How a potential on N1 polarizes the rest of NHCHCHCHCHNH

C₄H₆N₂ is the planar all-trans zigzag NH–CH–CH–CH–CH–NH, numbered 1 to 6 in that order. Its chain bonds lie in the yz plane at ±30° to +y, with the even atoms towards +z, and all its angles are 120°, with the zigzag continued by the H on N1 and the H on N6. Its bonds, and their symmetric copies, are N1–C2 = 1.28, C2–C3 = 1.46, C3–C4 = 1.36, N–H = 1.01 and C–H = 1.09 Å. Ĥ is the Coulomb Hamiltonian of 6 π electrons (38 more are frozen) in 6 orbitals: π₁² π₂² π₃² of Hartree–Fock (RHF) in cc-pVDZ, and the 3 virtual π combinations closest to the STO-3G space. Its rounded integrals define a finite-basis problem, not the continuum one. Energies are in Eh, with totals counted from E(RHF) = −263.825 Eh. The Fock levels are π₁ −0.500 (19% each on C3 and C4), π₂ −0.455 (26% each on N1 and N6), π₃ −0.342 (28% each on C3 and C4), π₄ 0.148 (21% each on C3 and C4), π₅ 0.289 (29% each on C2 and C5) and π₆ 0.392 (27% each on C3 and C4). Percentages are uncertified weights of orbitals on atoms and, below, of vectors in excitations i → a of the RHF determinant (only the largest are listed).

ψ is the lowest of 92 ¹Ag states (in C₂h), with energy E₀. Let O_b be the number of π electrons on atom b, in Löwdin-orthogonalized projections of the valence STO-3G functions. Adding −εO_a to Ĥ, where a is N1, changes ⟨O_b⟩ by εR_b to first order. Bound R_b, first when b is N6. Bounds are rounded outwards. Widths are taken from the printed bounds; other table entries, intermediate steps and diagnostics use unrounded values.

As an exception, the self-response's ratio to the uncoupled one comes from the printed numbers. Its range is rounded outwards.

R_b = 2⟨f|K⁻¹|g⟩, where K = Ĥ − E₀, and f and g are the parts of O_aψ and O_bψ orthogonal to ψ. An untimed diagonalization, then verified, supplies ψ and the gap in K ⪰ Δ for each symmetry in which f has a part:
symmetry | states | lowest state | Δ | f consists of | ‖f‖ | ‖g‖ | ⟨f, g⟩
¹Ag | 91 | 24% π₃² → π₄² | 0.309 | 34% π₂ → π₄ and 26% π₃ → π₅ | 0.3865 | 0.3865 | 0.1494
¹Bu | 83 | 28% π₁ → π₄ | 0.341 | 36% π₂ → π₅ and 25% π₃ → π₄ | 0.3942 | 0.3942 | −0.1554

For any x and y, with residuals r = f − Kx and s = g − Ky, J = ⟨f, y⟩ + ⟨x, s⟩ is off by ⟨r|K⁻¹|s⟩. As ‖2K⁻¹ − 1/Δ‖ ≤ 1/Δ, R_b lies in 2J + (⟨r, s⟩ ± ‖r‖‖s‖)/Δ, summed over symmetries (Barnsley–Robinson). With x = y = 0 this is (0.1494 ± 0.3865×0.3865)/0.309 + (−0.1554 ± 0.3942×0.3942)/0.341 ≈ [−0.92, 0.97]. Taking x = f/ω, with f's mean excitation energy ω = 0.516 and 0.498, and y likewise, gives −0.0454 + (0.003456 ± 0.05879×0.05879)/0.309 + (−0.006419 ± 0.08012×0.08012)/0.341 ≈ [−0.084, −0.023]. Later rows make J stationary in larger spaces: the span of O_cψ over all atoms c, or excitations of the determinant. Widths are relative to the uncertified R_b = −0.0605.
x and y | dimension | ms | 2J | centre shift | ± | R_b | relative width | R_a
x = y = 0 | 0 | 2 | 0 | 0.028 | 0.939 | [−0.92, 0.97] | 3120% | [0.00, 1.88]
x ∝ f, y ∝ g | 2 | 2 | −0.0454 | −0.0076 | 0.03 | [−0.084, −0.023] | 101% | [1.202, 1.263]
span of all O_cψ | 5 | 3 | −0.0606 | 0.0003 | 0.0101 | [−0.071, −0.050] | 35% | [1.231, 1.252]
singles | 9 | 3 | −0.062 | 0.021 | 0.38 | [−0.43, 0.34] | 1270% | [1.01, 1.78]
up to doubles | 54 | 3 | −0.067 | 0.024 | 0.34 | [−0.39, 0.30] | 1140% | [1.05, 1.74]
up to triples | 119 | 3 | −0.0629 | 0.006 | 0.026 | [−0.083, −0.030] | 88% | [1.230, 1.283]
up to quadruples | 164 | 3 | −0.0607 | 0.0012 | 0.0137 | [−0.074, −0.045] | 48% | [1.235, 1.263]
up to quintuples | 173 | 3 | −0.060589 | 0.000301 | 0.000301 | [−0.06059, −0.05998] | 1.0% | [1.23969, 1.24030]

2J is no bound off the diagonal: it is too high in the row 'x ∝ f, y ∝ g' and too low in 'singles'. The 5 vectors made from the correlated ψ give an interval 33 times narrower than the 54 excitations of the determinant.

For all atoms, beside the uncertified sum over uncoupled RHF orbitals:
b | bonds from N1 | ⟨f, g⟩ | uncoupled | x ∝ f, y ∝ g | span of all O_cψ | up to quintuples | first of all the trial spaces to fix the sign
N1 | 0 | 0.3047 | 1.493 | [1.202, 1.263] | [1.231, 1.252] | [1.23969, 1.24030] | x ∝ f, y ∝ g
C2 | 1 | −0.2790 | −1.256 | [−1.072, −1.023] | [−1.062, −1.040] | [−1.05085, −1.05033] | x ∝ f, y ∝ g
C3 | 2 | −0.0001 | 0.038 | [−0.009, 0.056] | [0.024, 0.044] | [0.034113, 0.034207] | span of all O_cψ
C4 | 3 | −0.0201 | −0.224 | [−0.192, −0.127] | [−0.182, −0.162] | [−0.170969, −0.170874] | x ∝ f, y ∝ g
C5 | 4 | 0.0006 | 7×10⁻⁵ | [−0.019, 0.030] | [−0.003, 0.019] | [0.00738, 0.00790] | up to quintuples
N6 | 5 | −0.0060 | −0.051 | [−0.084, −0.023] | [−0.071, −0.050] | [−0.06059, −0.05998] | x ∝ f, y ∝ g

The signs provably alternate with the number of bonds. By the best bounds on R_a, the self-response is 0.83 to 0.84 times the uncoupled one.